The magnetization curve of the spin-3/2 XX chain with single-ion anisotropy and biquadratic exchange

Each site n ∈ ℤ has a spin Sₙ of length 3/2 (ħ = 1), and

H = H₀ − h Sᶻ_total, with H₀ = Σₙ [SˣₙSˣₙ₊₁ + SʸₙSʸₙ₊₁ + (Sᶻₙ)² + 0.2 (Sₙ·Sₙ₊₁)²].

Bound M, the ground state's Sᶻ per site, for h ≥ 0.

Bounds on energies, M and h are rounded outwards (lower ones down, upper ones up). Widths come from the printed bounds.

Let e(h) be the ground-state energy per site. At h = 4.8, the translates of

K = 0.29 (Sˣ₁Sˣ₂ + Sʸ₁Sʸ₂) + 0.42 (Sˣ₂Sˣ₃ + Sʸ₂Sʸ₃) + 0.29 (Sˣ₃Sˣ₄ + Sʸ₃Sʸ₄) + 0.12 (Sᶻ₁)² + 0.38 (Sᶻ₂)² + 0.38 (Sᶻ₃)² + 0.12 (Sᶻ₄)² + 0.06 (S₁·S₂)² + 0.08 (S₂·S₃)² + 0.06 (S₃·S₄)² − 0.57 Sᶻ₁ − 1.83 Sᶻ₂ − 1.83 Sᶻ₃ − 0.57 Sᶻ₄

add up to H. The lowest sectors of K begin at −3.927 for total Sᶻ = 3 (20 states), −4.4521 for 4 (10), −4.451 for 5 (4) and −3.9375 for 6 (1). So e(4.8) ≥ −4.453.

Below, L ≤ e comes in the same way from clusters of up to six spins, with optimized weights. These are separate certificates, which are not printed, and L(4.8) = −4.424 improves on the bound from K. A matrix-product state with ⟨H₀⟩ ≤ ε and magnetization m (both rounded safely) gives e ≤ U = ε − hm, rounded up. Reversing all spins shows that M ≥ 0 for h > 0. A ground state at h is a trial state at h′, so (h′ − h)M ≤ U(h) − L(h′), and the best h′ on each side gives the last column. A cluster certificate proves M = 1.5 for h > 6.801.

h | ε | m | U | L | proved M
0 | −0.2164 | 0 | −0.2164 | −0.227 | within ±0.43
0.6 | −0.1127 | 0.55 | −0.4427 | −0.472 | 0.35 to 0.71
1.2 | 0.0447 | 0.729 | −0.8301 | −0.868 | 0.59 to 0.88
1.8 | 0.2204 | 0.8477 | −1.3054 | −1.354 | 0.72 to 0.97
2.4 | 0.396 | 0.9319 | −1.8405 | −1.887 | 0.81 to 1.04
3 | 0.5757 | 0.9987 | −2.4204 | −2.478 | 0.88 to 1.10
3.6 | 0.7681 | 1.0571 | −3.0374 | −3.084 | 0.95 to 1.16
4.2 | 0.9826 | 1.1121 | −3.6882 | −3.733 | 1.00 to 1.20
4.8 | 1.2313 | 1.1673 | −4.3717 | −4.424 | 1.07 to 1.26
5.4 | 1.5332 | 1.2265 | −5.0899 | −5.126 | 1.13 to 1.31
6 | 1.9296 | 1.2959 | −5.8458 | −5.873 | 1.19 to 1.38
6.6 | 2.5803 | 1.3986 | −6.6504 | −6.671 | 1.29 to 1.48
7.2 | 3.2625 | 1.5 | −7.5375 | −7.5375 | 1.5

The trial magnetization rises at every step of this grid until it saturates.

At h = 3.6, the rows 2.4 and 4.8 give (−1.887 + 3.0374)/1.2 ≤ M ≤ (−3.0374 + 4.424)/1.2. That interval depends on the cluster as follows. The row S₁…S₄ beats the −4.453 of K on the same cluster, because K has simple weights in place of the optimal ones.

cluster | L(2.4) | L(4.8) | M(3.6) | width, as a part of saturation | time
S₁S₂ | −2.538 | −4.938 | 0.41 to 1.5 | 73% | 0.04 s
S₁S₂S₃ | −2.003 | −4.605 | 0.86 to 1.31 | 30% | 0.1 s
S₁…S₄ | −1.954 | −4.452 | 0.90 to 1.18 | 19% | 0.2 s
S₁…S₅ | −1.913 | −4.432 | 0.93 to 1.17 | 16% | 0.6 s
up to 6 spins | −1.887 | −4.424 | 0.95 to 1.16 | 14% | 2 s

The rounded table can't prove an exactly flat plateau, but it limits how wide one can be. A state of magnetization M has ⟨H₀⟩ ≥ L + hM for every row of the first table. To be a ground state it must lie at or below every trial energy, which is possible only between the fields listed here for chosen values of M.

M | ⟨H₀⟩ ≥ | lowest h | highest h
0 | −0.227 | 0 | (−0.1127 + 0.227)/0.55 ≤ 0.21
1/2 | −0.172 | (−0.172 + 0.2164)/0.5 ≥ 0.08 | (0.0447 + 0.172)/(0.729 − 0.5) ≤ 0.95
1 | 0.522 | (0.522 − 0.2204)/(1 − 0.8477) ≥ 1.98 | (0.9826 − 0.522)/(1.1121 − 1) ≤ 4.11